The monomer–dimer gas on the bilayer honeycomb lattice with two types of bond

The infinite bilayer honeycomb lattice has sites A, B, C and D in each cell (r₁,r₂). With a bare letter meaning cell 0, the bonds of type 1 are the translates of A–B, A–C, A–C(−1,0), A–C(0,−1), B–D, B–D(−1,0) and B–D(0,−1); those of type 2 are the translates of C–D. Dimers cover bonds, no two sharing a site, with activity z on type 1 and 2z on type 2, where z = 1/2. Bound the pressure p = lim (ln Z)/N per site.

Bounds are rounded outwards (lower ones down, upper ones up). Gaps and percentages come from the printed numbers.

By Heilmann–Lieb the matching polynomial's roots are real, with squares x ≤ 4×4 = 16, as a path continues along bonds of total weight at most 4. So p is the mean of g(x) = ½ ln(1 + (1/2)x), whose derivatives alternate in sign. By Godsil, ⟨xᵏ⟩ counts closed walks of length 2k on the tree of self-avoiding paths, each outward step weighted by its activity over z.

From A or B, the paths of 1, 2, … steps weigh 4, 15, 48, 144, 474, and the closed walks of 2, 4, … steps 4, 4² + 3 + 3×4 = 31, 4³ + 2×4×15 + 3² + 3×4² + 48 = 289, then 2920 and 30877.
From C or D, the paths of 1, 2, … steps weigh 5, 15, 51, 162, 498, and the closed walks of 2, 4, … steps 5, 5² + 3×3 + 2×3 = 40, 5³ + 2×5×15 + 3×3² + 2×3² + 51 = 371, then 3715 and 39002.
With three rings of 4 bonds per cell, of total weight 6, the mean first departs from that on the tree of all non-reversing paths at k = 4: 6659/2 − 8×6/4 = 6635/2.

For k = 0, 1, …, the moments mₖ = ⟨xᵏ⟩ begin 1, 9/2, 71/2, 330, 6635/2, 69879/2, 379570, 8431929/2. The means of (16 − x)xᵏ begin 23/2, 73/2, 238, 3925/2, 36281/2, 179462.

A Gauss, Radau or Lobatto rule replaces the spectrum by a few weighted nodes with the same moments up to order K, fixing none, one or both ends of x's range as nodes. The others are the roots of a polynomial that is orthogonal under the weight which vanishes at those ends. The rule integrates a Hermite interpolant of g, whose remainder has one sign, so rules with a node at 0 give lower bounds and the others upper bounds.
K = 1: Lobatto gives (23/32) g(0) + (9/32) g(16), so p ≥ 0.308.
   Gauss gives g(9/2), so p ≤ 0.590.
K = 2: Radau gives (61/142) g(0) + (81/142) g(71/9), so p ≥ 0.455.
   Radau gives (529/590) g(73/23) + (61/590) g(16) ≈ 0.426 + 0.114, so p ≤ 0.540.
K = 3: Lobatto gives 0.3689 g(0) + 0.5905 g(476/73) + 0.04060 g(16) ≈ 0 + 0.4279 + 0.0446, so p ≥ 0.472.
   Gauss, from the roots of 61x² − 681x + 899, gives 0.6335 g(1.530) + 0.3665 g(9.634) ≈ 0.180 + 0.323, so p ≤ 0.503.
K = 4: Radau, from the roots of 899x² − 12855x + 35485, gives 0.2692 g(0) + 0.4716 g(3.737) + 0.2592 g(10.56) ≈ 0 + 0.2485 + 0.2381, so p ≥ 0.486.
   Radau, from the roots of 1873x² − 18509x + 19983, gives 0.57500 g(1.2336) + 0.40934 g(8.6484) + 0.01566 g(16) ≈ 0.1381 + 0.3423 + 0.0172, so p ≤ 0.498.
K = 5: Lobatto, from the roots of 19983x² − 260071x + 621377, gives 0.2423 g(0) + 0.44874 g(3.1532) + 0.302667 g(9.86137) + 0.006269 g(16) ≈ 0 + 0.21236 + 0.26939 + 0.00689, so p ≥ 0.4886.
   Gauss, from the roots of 1592x³ − 28127x² + 122707x − 79033, gives 0.4558 g(0.7761) + 0.35502 g(5.7322) + 0.189189 g(11.1594) ≈ 0.07473 + 0.24004 + 0.17822, so p ≤ 0.4930.
K = 6: Radau, from the roots of 158066x³ − 3269215x² + 18997591x − 26657219, gives 0.1899 g(0) + 0.37699 g(2.0618) + 0.2865 g(7.099) + 0.1466 g(11.52) ≈ 0 + 0.1335 + 0.2170 + 0.1401, so p ≥ 0.4906.
   Radau, from the roots of 803066x³ − 13195483x² + 52086707x − 29274511, gives 0.42407 g(0.67164) + 0.347984 g(5.08390) + 0.225585 g(10.6758) + 0.002359 g(16) ≈ 0.061394 + 0.220044 + 0.208277 + 0.002592, so p ≤ 0.4924.

Gaps are relative to the last row's midpoint, p ≈ 0.491, and some odd K are skipped.
K | p ≥ | p ≤ | gap/p
6 | 0.4906 | 0.4924 | 0.37%
7 | 0.49092 | 0.49162 | 0.14%
8 | 0.49123 | 0.49151 | 0.057%
10 | 0.491326 | 0.491375 | 0.010%
12 | 0.4913441 | 0.4913528 | 0.0018%
14 | 0.4913471 | 0.4913488 | 0.00035%
15 | 0.49134737 | 0.49134807 | 0.00014%
These rules and 15 exact moments took 1 s. The Mayer series begins 9/8 − 71/32 + 55/8 − 6635/256 ≈ −20.14, with growing terms. Over a range of z, K = 8 gives:
z | p ≥ | p ≤
1/8 | 0.199598 | 0.199600
1/4 | 0.324005 | 0.324025
1/2 | 0.49123 | 0.49151
1 | 0.6984 | 0.7005
2 | 0.9385 | 0.9471
5 | 1.290 | 1.322

The covered share of the sites is ρ = ⟨zx/(1 + zx)⟩. Its derivatives in x alternate too, and the rules without the top node are Padé approximants. These are the first few.
ρ ≤ 9z/(2 + 9z) ≤ 0.6924
ρ ≥ 81z/(18 + 142z) ≥ 0.4550
ρ ≤ (549z + 1798z²)/(122 + 1362z + 1798z²) ≤ 0.5781
ρ ≥ (8091z + 51866z²)/(1798 + 25710z + 70970z²) ≥ 0.5251
ρ ≤ (14328z + 140111z² + 158066z³)/(3184 + 56254z + 245414z² + 158066z³) ≤ 0.5511
K = 15 gives 0.5436137 ≤ ρ ≤ 0.5436220. The Bethe approximation, which ignores rings, gives p ≈ 0.49061, and that lies 0.15% of p below the lower bound.